Three lower bounds compared for a quadratic-plus-quartic potential in five dimensions

(a) A particle in five dimensions has H = −∇² + V with V = 9r⁴ + r² (ħ²/2m = 1). E₀ is its lowest energy. Bound E₀ by a solvable potential, by a factorization and by Temple's inequality.
(b) E₀ is its lowest energy with angular momentum ℓ = 2. The rest is as in (a).

Bounds are rounded outwards (lower ones down, upper ones up). Gaps, percentages and ratios of misses come from the rounded numbers as printed.

(a) The ground state has no node, so work among radial states. Here ∇²ψ = ψ″ + 4ψ′/r, with weight r⁴.

The harmonic potential V₀ = 49r²/4 has levels eₙ = (7/2)(4n + 5). Since
  V − V₀ + 225/64 = 9r⁴ − 45r²/4 + 225/64 = 9(r² − 5/8)² ≥ 0
min–max gives E₀ ≥ 35/2 − 225/64 = 895/64.

For real W(r), integrating ‖ψ′ + Wψ‖² by parts gives H = A†A + U, with A = d/dr + W and U = V + div W − W², where div W = W′ + 4W/r (it is enough to treat ψ that vanish near r = 0). As A†A ≥ 0, E₀ ≥ inf U, and a number lies under U if the difference can be written with no negative term. With W = br² + a, U = (9 − b²)r⁴ + (1 − 2ab)r² + 6br − a² + 4a/r, and inf U is largest near a = 1.19 and b = 2.97. For W = 35r²/12 + 5/4,
  div W = 35r/2 + 5/r and W² = 1225r⁴/144 + 175r²/24 + 25/16
  U = 71r⁴/144 − 151r²/24 + 35r/2 − 25/16 + 5/r
  r(U − 89/6) = 71r⁵/144 − 151r³/24 + 35r²/2 − 787r/48 + 5 = (r − 3/4)²[(r − 2)²(71r/144 + 20/9) + 47r²/96 + 373r/256] + 13r²/2304 + 35r/4096 ≥ 0
so E₀ ≥ 89/6 > 14.83.

Let E₁ be the next level in this sector. The harmonic potential V₀ = 16r² has levels eₙ = 4(4n + 5). Since
  V − V₀ + 25/4 = 9r⁴ − 15r² + 25/4 = 9(r² − 5/6)² ≥ 0
min–max gives E₁ ≥ 36 − 25/4 = 119/4. If E₁ ≥ ρ, then (H − E₀)(H − ρ) ≥ 0, so a state of mean energy η < ρ and variance σ² gives Temple's bounds η − σ²/(ρ − η) ≤ E₀ ≤ η.

For ψ = φ = e^(−2r²), (H − 20)ψ = (9r⁴ − 15r²)φ. Averaging over the normalized φ², ⟨rⁿ⁺²⟩/⟨rⁿ⟩ = (n + 5)/8, so ⟨r²⟩ = 5/8, ⟨r⁴⟩ = 35/64, ⟨r⁶⟩ = 315/512 and ⟨r⁸⟩ = 3465/4096. Then
  (ψ, (H − 20)ψ) = ⟨9r⁴ − 15r²⟩ = 315/64 − 75/8 = −285/64
  ‖(H − 20)ψ‖² = ⟨81r⁸ − 270r⁶ + 225r⁴⟩ = 280665/4096 − 42525/256 + 7875/64 = 104265/4096
so η = 20 − 285/64 = 995/64 and σ² = 104265/4096 − (285/64)² = 45/8. Thus E₀ ≥ 995/64 − (45/8)/(119/4 − 995/64) = 97935/6464 > 15.15.

So 15.15 ≤ E₀ ≤ 15.55, a gap of 2.6% of the zero-point energy. Numerically (uncertified) E₀ ≈ 15.420. On the same scale the lower bounds 13.98, 14.83 and 15.15 miss it by 9.3%, 3.8% and 1.8%, and the upper by 0.84%. Here Temple's inequality comes 0.59/0.27 ≈ 2.2 times closer than the factorization.

(b) Writing ψ = r²Yf(r), with Y a spherical harmonic, makes f a radial function in 9 dimensions, with ∇²f = f″ + 8f′/r and weight r⁸.

The harmonic potential V₀ = 81r²/4 has levels eₙ = (9/2)(4n + 9). Since
  V − V₀ + 31/3 = 9r⁴ − 77r²/4 + 31/3 = 9(r² − 77/72)² + 23/576 ≥ 0
min–max gives E₀ ≥ 81/2 − 31/3 = 181/6.

For real W(r), integrating ‖f′ + Wf‖² by parts gives H = A†A + U, with A = d/dr + W and U = V + div W − W², where div W = W′ + 8W/r (it is enough to treat f that vanish near r = 0). With W = br² + a, U = (9 − b²)r⁴ + (1 − 2ab)r² + 10br − a² + 8a/r, and inf U is largest near a = 1.59 and b = 2.97. For W = 59r²/20 + 33/20,
  div W = 59r/2 + 66/(5r) and W² = 3481r⁴/400 + 1947r²/200 + 1089/400
  U = 119r⁴/400 − 1747r²/200 + 59r/2 − 1089/400 + 66/(5r)
  r(U − 788/25) = 119r⁵/400 − 1747r³/200 + 59r²/2 − 13697r/400 + 66/5 = (r − 1)²[(r − 3)²(119r/400 + 19/50) + 2(r − 103/50)² + 808/625] + r²/50 ≥ 0
so E₀ ≥ 788/25 = 31.52.

The harmonic potential V₀ = 25r² has levels eₙ = 5(4n + 9). Since
  V − V₀ + 16 = 9r⁴ − 24r² + 16 = 9(r² − 4/3)² ≥ 0
min–max gives E₁ ≥ 65 − 16 = 49.

For f = φ = e^(−5r²/2), (H − 45)f = (9r⁴ − 24r²)φ. Averaging over the normalized φ², ⟨rⁿ⁺²⟩/⟨rⁿ⟩ = (n + 9)/10, so ⟨r²⟩ = 9/10, ⟨r⁴⟩ = 99/100, ⟨r⁶⟩ = 1287/1000 and ⟨r⁸⟩ = 3861/2000. Then
  (f, (H − 45)f) = ⟨9r⁴ − 24r²⟩ = 891/100 − 108/5 = −1269/100
  ‖(H − 45)f‖² = ⟨81r⁸ − 432r⁶ + 576r⁴⟩ = 312741/2000 − 69498/125 + 14256/25 = 341253/2000
so η = 45 − 1269/100 = 3231/100 and σ² = 341253/2000 − (1269/100)² = 5994/625. Thus E₀ ≥ 3231/100 − (5994/625)/(49 − 3231/100) > 31.73.

So 31.73 ≤ E₀ ≤ 32.31, a gap of 1.8% of the height above the bottom of the well. Numerically (uncertified) E₀ ≈ 32.019. On the same scale the lower bounds 30.16, 31.52 and 31.73 miss it by 5.8%, 1.6% and 0.90%, and the upper by 0.91%. Here Temple's inequality comes 0.499/0.289 ≈ 1.7 times closer than the factorization.